Exactly solvable pieces for the spin-3/2 Heisenberg model on a six-coordinated cubic net, J = (1, 3/4)

Spins 3/2 sit on an infinite six-coordinated cubic net. Its 3D cell has eight sites (A1 to A8), and A7(0,−1,0) is A7 shifted by (0,−1,0) cells. Each cell's 24 bonds form two symmetry classes:
class 1, J₁ = 1: A1–A7(0,−1,0), A1–A7(−1,−1,0), A1–A7(0,−1,1), A2–A3, A2–A3(−1,1,0), A2–A3(0,1,1), A4–A8(0,0,2), A4–A8(0,1,2), A4–A8(−1,1,2), A5–A6(−2,0,0), A5–A6(−2,1,0), A5–A6(−2,1,1) (making sheets)
class 2, J₂ = 3/4: A1–A2, A1–A4, A1–A5, A2–A4, A2–A5, A3–A6, A3–A7, A3–A8, A4–A5, A6–A7, A6–A8, A7–A8 (making tetrahedra)
H = Σ J Sᵢ·Sⱼ counts each bond once, with ħ = 1. Bound the ground-state energy per site, e.

Decimal bounds are rounded outwards (lower ones down, upper ones up). Gaps and percentages come from the printed numbers.

Let cₖ be the mean of ⟨S·S⟩ over class k. The classes have 3/2 and 3/2 bonds per site, so e = (3/2)c₁ + (9/8)c₂. An operator inequality on a small piece, averaged over its symmetry copies, constrains c₁ and c₂ in any state. Minimizing e under such constraints gives a lower bound. A piece's sites are numbered as listed, and a sum of spins shares its letter with its quantum number.

Single bonds allow −15/4 ≤ c₁, c₂ ≤ 9/4, so e ≥ −315/32, with the optimum c = (−15/4, −15/4).

Stars.
(a) On the four-arm star {A1, A2, A7(0,−1,0), A7(−1,−1,0), A7(0,−1,1)}, K = S₂+S₃+S₄+S₅ and T = S₁+K give S₁·K = (1/2)T(T+1) − (1/2)K(K+1) − 15/8, with minimum −21/2 at (K, T) = (6, 9/2) (next −9 at (5, 7/2), then −15/2 at (4, 5/2)). Its bonds 1–3, 1–4, 1–5 (class 1) and 1–2 (class 2) give 3c₁ + c₂ ≥ −21/2, which the last optimum's −15 violates.
(b) On the six-arm star {A1, A2, A4, A5, A7(0,−1,0), A7(−1,−1,0), A7(0,−1,1)}, K = S₂+…+S₇ and T = S₁+K give S₁·K = (1/2)T(T+1) − (1/2)K(K+1) − 15/8, with minimum −15 at (K, T) = (9, 15/2) (next −27/2 at (8, 13/2), then −12 at (7, 11/2)). Its bonds 1–5, 1–6, 1–7 (class 1) and 1–2, 1–3, 1–4 (class 2) give 3c₁ + 3c₂ ≥ −15, which the last optimum's −45/2 violates.
By (a) and (b), e = (3/16)(3c₁ + c₂) + (5/16)(3c₁ + 3c₂) ≥ −63/32 − 75/16 = −213/32, now at c = (−11/4, −9/4).

Simplices.
(c) On the tetrahedron {A1, A2, A4, A5}, T = S₁+S₂+S₃+S₄ gives S₁·S₂ + S₁·S₃ + S₁·S₄ + S₂·S₃ + S₂·S₄ + S₃·S₄ = (1/2)T(T+1) − 15/2, with minimum −15/2 at T = 0 (next −13/2 at 1, then −9/2 at 2). Its six bonds of class 2 give 6c₂ ≥ −15/2, which the last optimum's −27/2 violates.
The new optimum also rests on a piece of an earlier kind.
(d) On the three-arm star {A1, A7(0,−1,0), A7(−1,−1,0), A7(0,−1,1)}, K = S₂+S₃+S₄ and T = S₁+K give S₁·K = (1/2)T(T+1) − (1/2)K(K+1) − 15/8, with minimum −33/4 at (K, T) = (9/2, 3) (next −27/4 at (7/2, 2), then −21/4 at (5/2, 1)). Its three bonds of class 1 give 3c₁ ≥ −33/4, which the last optimum's −33/4 just meets.
By (d) and (c), e = (1/2)(3c₁) + (3/16)(6c₂) ≥ −33/8 − 45/32 = −177/32, now at c = (−11/4, −5/4).

Complete multipartite pieces gain nothing, as c = (−11/4, −5/4) still satisfies the one inequality kept for these pieces: 4c₂ ≥ −12, from equal weights on the square {A1, A2, A4, A5} (opposite corners first).

Pieces with weighted inner bonds.
(e) On the 7-site piece {A1, A7(0,−1,0), A7(−1,−1,0), A7(0,−1,1), A2, A4, A5}, K = S₅+S₆+S₇, L = S₂+S₃+S₄+K and T = S₁+L give 5S₁·L + 3(S₅·S₆ + S₅·S₇ + S₆·S₇) = (5/2)T(T+1) − (5/2)L(L+1) + (3/2)K(K+1) − 105/4, with minimum −255/4 at (K, L, T) = (3/2, 6, 9/2) and (5/2, 7, 11/2) (next −243/4 at (1/2, 5, 7/2) and (7/2, 8, 13/2)). Its bonds 1–2, 1–3, 1–4 (class 1) and 1–5, 1–6, 1–7, 5–6, 5–7, 6–7 (class 2), counted with their weights, give 15c₁ + 24c₂ ≥ −255/4, which the last optimum's −285/4 violates.
By (d) and (e), e = (17/64)(3c₁) + (3/64)(15c₁ + 24c₂) ≥ −561/256 − 765/256 = −663/128, now at c = (−11/4, −15/16).

Trial states give upper bounds.
Put A3, A4, A5 and A7 down and A1, A2, A6 and A8 up in every cell. Then 12 of 12 and 8 of 12 bonds are antiparallel, so c = (−9/4, −3/4) and e ≤ −135/32 = −4.21875.
On each antiparallel bond, with i up and j down, now apply exp(−2iθ SˣᵢSʸⱼ), and write s = sin θ, u = cos θ. These gates commute, and a partner of spin S shortens a site's mean spin by u^(2S). Summing 2S over a site's partners gives m = 15. With g = uᵐ⁻¹, a gated bond's ⟨S·S⟩ is multiplied by gᵢgⱼ + s(gᵢ + gⱼ), and any other's by u^(2S) for each partner that its ends don't share:
  c₁ = −(9/4)u²⁸ − (9/2)su¹⁴
  c₂ = (3/4)u¹⁸ − (3/2)u²⁸ − 3su¹⁴
At s = 0.08, c ≈ (−2.4008, −0.8926) and e ≤ −4.6053.

Each row keeps the pieces above it, except in the last column. Gaps run from the exact fractions above to the −4.6053 of the gated state, relative to its magnitude.
pieces added | inequalities kept for these pieces (the strongest for each left side) | e ≥ | gap | e ≥ from these and single bonds
single bonds | 4 | −9.8438 | 114% | −9.8438
stars | 7 | −6.6563 | 45% | −6.6563
simplices | 1 | −5.5313 | 20% | −7.0313
complete multipartite pieces | 1 | −5.5313 | 20% | −9.0000
pieces with weighted inner bonds | 36 | −5.1797 | 12% | −5.9625
The last column also rests on:
  21c₁ + 30c₂ ≥ −351/4, from weights 7 (1–2, 1–3, 1–4, 1–5, 1–6, 1–7) and 3 (5–6, 5–7, 6–7) on the 7-site piece {A1, A7(0,−1,0), A7(−1,−1,0), A7(0,−1,1), A2, A4, A5}
  for simplices, e = (3/2)c₁ + (3/16)(6c₂) ≥ −45/8 − 45/32 = −225/32
  for complete multipartite pieces, e = (3/2)c₁ + (9/32)(4c₂) ≥ −45/8 − 27/8 = −9
  for pieces with weighted inner bonds, e = (57/80)c₁ + (3/80)(21c₁ + 30c₂) ≥ −171/64 − 1053/320 = −477/80
Of the inequalities kept in all rows together, 38 aren't printed above, as no bound in the table needs them.

So −5.1797 ≤ e ≤ −4.6053. The gated state leaves slack 1.0476 in (d) and 6.3156 in (e). Multiplied by 17/64 and 3/64, that is 48% and 52% of the gap of 0.5744. With e ≤ −4.6053, single bonds and the lettered inequalities force −2.750 ≤ c₁ ≤ −2.132; −1.250 ≤ c₂ ≤ −0.426.

Varying J₂ alone needs no new inequality. The bound is then a broken line:
J₂ | optimal c | e ≥
0 to 8/5 | (−11/4, −15/16) | −33/8 − (45/32)J₂
8/5 to 2 | (−9/4, −5/4) | −27/8 − (15/8)J₂